Lowest energy at 3/2 flux quanta per cell in an oblique lattice with plane group p2

A spinless charge in the infinite plane has H = (−i∇ − A)² + V, with

V = 0.2 C₁ + 0.2 C₂
C₁ = cos y
C₂ = cos(x − y)

The coordinates are the phases bᵢ·r of the cell's reciprocal basis, so ∇² = ∂x² + 0.5∂x∂y + 1.25∂y², with energies in units of ħ²b₁²/2m. Reciprocal vectors G = (h, j) have integer entries, and |G|² = h² + 0.5hj + 1.25j². Lengths are in units of 1/b₁. The field B = curl A is uniform, and B times the cell's area is 2π × 3/2. Bound the bottom E₀ of the spectrum.

Bounds are rounded outwards (lower ones down, upper ones up) unless marked ≈, and the factors exp(−X/2) and √(1 − exp(−X)) below are rounded up. Percentages come from the printed numbers.

The cell's area is 4π²/√1.1875, so B ≈ 0.2601526, and without V the Landau levels are (2n + 1)B. Term by term, V ≥ v = −(0.2×1 + 0.2×1) = −0.4. Hence E₀ ≥ B + v ≥ −0.1399. By the diamagnetic inequality, E₀ is also at least its value with no field, which plane waves put above −0.0274. To mix the two, let K = (−i∇ − A)² ≥ B and write H = 0.7K + (0.3K + V). The bracket is at least the bottom of −0.3∇² + V, which plane waves put above −0.0881. So E₀ ≥ 0.7B − 0.0881 ≥ 0.0940, better than either.

Let P project on the lowest Landau level. It turns a wave exp(iG·r) into exp(−X/2) times a unitary, with X = |G|²/2B. These are the waves of V and V²:

wave | G² | sum of coefficients' sizes ≤ | X | exp(−X/2) ≤
C₁ | 1.25 | 1 | 2.402 | 0.301
C₂ | 1.75 | 1 | 3.363 | 0.187
C₃ = cos x | 1 | 1 | 1.92 | 0.383
C₄ = cos(x − 2y) | 5 | 1 | 9.61 | 0.009
C₅ = cos 2y | 5 | 1 | 9.61 | 0.009
C₆ = cos(2x − 2y) | 7 | 1 | 13.5 | 0.002

So ‖PVP‖ ≤ 0.2×0.301 + 0.2×0.187 = 0.0976. Each wave leaks out of the level with amplitude √(1 − exp(−X)), so the squared coupling to higher levels is at most (0.2×0.954 + 0.2×0.983)² ≤ 0.1501. It's also at most ‖PV²P‖, and
V² = 0.04 + 0.04 C₃ + 0.04 C₄ + 0.02 C₅ + 0.02 C₆
makes that at most 0.04 + 0.04×0.383 + 0.04×0.009 + 0.02×0.009 + 0.02×0.002 ≤ 0.0559. The two blocks of H are at least B − 0.0976 ≥ 0.16255 and 3B + v ≥ 0.38045. The 2×2 matrix with that diagonal and squared coupling 0.0559 gives E₀ ≥ 0.0111, which is no improvement. From above, the level's Gaussian state damps each wave by exp(−X). Centred at (0, 1)π, where C₁ ≈ −1.000 and C₂ ≈ −1.000, it gives E₀ ≤ 0.2352.

The unitaries for (1, 0) and (0, 1) commute up to exp(±2πi × 2/3), so they reduce to 3×3 clock and shift matrices, times phases exp(iθ₁) and exp(iθ₂). Now let P keep N levels. At each θ, Ritz's method gives an upper bound. Any E < (2N + 1)B + v is a lower one if no eigenvalue falls below it on subtracting [PV²P − (PVP)²]/[(2N + 1)B + v − E] (Schur). The best state's energy is stationary in θ, so a grid of half-spacing δ misses it by at most ½Σ|V(G)|(|h| + |j|)²δ² ≈ 0.500δ², an allowance that the lower bounds include.

N | (2N + 1)B + v | E₀ ≥ | E₀ ≤ | width/(B − E₀) | allowance for θ | time
1 | 0.38 | 0.0666 | 0.1914 | 136% | 0.0017 | 0.2 s
2 | 0.90 | 0.1447 | 0.1898 | 49% | 0.00019 | 0.6 s
4 | 1.94 | 0.1650 | 0.1748 | 11% | 0.00019 | 0.7 s
8 | 4.02 | 0.16821 | 0.16860 | 0.42% | 2.1×10⁻⁵ | 1.2 s
20 | 10.27 | 0.168273 | 0.168295 | 0.024% | 2.1×10⁻⁵ | 3.4 s

So 0.168273 ≤ E₀ ≤ 0.168295, and the lattice lowers the energy by between 0.091857 and 0.091880. The lowest level's upper bound alone finds 75% of the proved 0.091857. At other fields:

flux quanta | B | E₀ | B − E₀
0 | 0 | [−0.0274, −0.0273] | [0.0273, 0.0274]
1 | 0.17344 | [0.1016, 0.1019] | [0.0715, 0.0719]
3/2 | 0.2601526 | [0.168273, 0.168295] | [0.091857, 0.091880]
4 | 0.69374 | [0.5144, 0.5146] | [0.1791, 0.1794]